Sharing out the kinetic energy in H₁₁¹⁰⁺ as an 11-gon

Nuclei 1–11, each of charge 1, are fixed in order around a regular 11-gon of side 0.5 about the origin of the xy plane, with 1 on the x axis. An electron in ℝ³, at distances r₁, …, r₁₁ from them, has H = −½Δ − 1/r₁ − … − 1/r₁₁ in atomic units. How well do fragments of fewer than 11 nuclei bound its ground energy E from below?

Bounds are rounded outwards (lower ones down, upper ones up). Gaps, and the percentages of them closed, come from the printed bounds.

The point group D₁₁h makes all 11 sites equivalent. The distances are
site | to 1–11
1 | 0.5 (×2), 0.959 (×2), 1.34 (×2), 1.61 (×2), 1.76 (×2)

If H is an average of Hamiltonians with charges on fewer sites, E is at least the average of their ground energies, since H's ground state is a trial state for each of these fragments. If each fragment's weight is shared among its images under D₁₁h, it's enough to match the total charge 11 on {1–11}. Single atoms do best with charge 11 each, which gives E ≥ −60.5. For more sites, a search with linear programs picks weights, and charges in steps of 0.5. Beyond pairs it skips some sets of sites, favouring the most spread out. Pairs are certified in spheroidal coordinates, larger fragments by Birman–Schwinger.

With nearest-neighbour pairs:
−½Δ − 5.5/r₁ − 5.5/r₂ (sites 0.5 apart) ≥ −28.73, weight 1
Its images average to H, so E ≥ −28.73.

With all pairs:
−½Δ − 5.5/r₁ − 5.5/r₆ (sites 1.76 apart) ≥ −18.28, weight 1
Its images average to H, so E ≥ −18.28.

With triples:
−½Δ − 3.5/r₁ − 3.5/r₄ − 3.5/r₈ (sites 1.34, 1.61, 1.61 apart) ≥ −11.44, weight 2/3
−½Δ − 4/r₁ − 4/r₄ − 4/r₈ ≥ −13.91, weight 1/3
The charges add up: (2/3)(10.5) + (1/3)(12) = 11 on {1–11}. So E ≥ −(2/3)(11.44) − (1/3)(13.91) ≥ −12.27.

With quadruples:
−½Δ − 2.5/r₁ − 2.5/r₃ − 3/r₆ − 3/r₉ (sites 0.959, 1.76, 1.34, 1.34, 1.76, 1.34 apart) ≥ −10.99, weight 1
Its images average to H, so E ≥ −10.99.

With quintuples:
−½Δ − 2/r₁ − 2/r₃ − 1.5/r₅ − 2/r₇ − 2/r₉ (sites 0.959 or more apart) ≥ −8.97, weight 2/5
−½Δ − 2.5/r₁ − 2.5/r₃ − 2/r₅ − 2.5/r₇ − 2.5/r₉ ≥ −11.96, weight 3/5
The charges add up: (2/5)(9.5) + (3/5)(12) = 11 on {1–11}. So E ≥ −(2/5)(8.97) − (3/5)(11.96) ≥ −10.77.

With sextuples:
−½Δ − 1.5/r₁ − 1.5/r₂ − 2/r₄ − 2/r₆ − 2/r₈ − 2/r₁₀ (sites 0.5 or more apart) ≥ −10.57, weight 1
Its images average to H, so E ≥ −10.57.

All 11 nuclei together, with 20 Sturmian shells each, give −10.4564 ≤ E ≤ −10.4548 in 2.9 s. Gaps are measured from −10.4548.
fragments | site sets tried | lower | gap/(−E) | previous gap closed | added time
atoms | 1 | −60.5 | 479% | – | –
nearest-neighbour pairs | 1 | −28.73 | 175% | 63% | 80 ms
all pairs | 5 | −18.28 | 75% | 57% | 0.4 s
triples | 4 | −12.27 | 17% | 77% | 18 s
quadruples | 4 | −10.99 | 5.1% | 71% | 9.0 s
quintuples | 4 | −10.77 | 3.0% | 41% | 14 s
sextuples | 4 | −10.57 | 1.1% | 63% | 21 s

By weight, the chosen pairs are 1.76 apart, against 1.23 over all 55 pairs. Searching again without one pair and its equivalents takes −18.28 to −18.58 for {1,6}. The pair bound lets each fragment choose its own state, with these uncertified moments:
state | ⟨−½Δ⟩ | ⟨1/r⟩ at 1–11
{1,6}, charges 5.5, 5.5 | 15.0 | 3.02
all 11 | 2.0 | 1.14
On average they pay 15.0 of kinetic energy for 33.3 of attraction, where the real state pays 2.0 for 12.5.

The nuclei repel by at least 54.74, so the −28.73 from nearest-neighbour pairs, unlike the atoms' bound, puts this geometry above −0.5, the energy of hydrogen and 10 distant bare nuclei.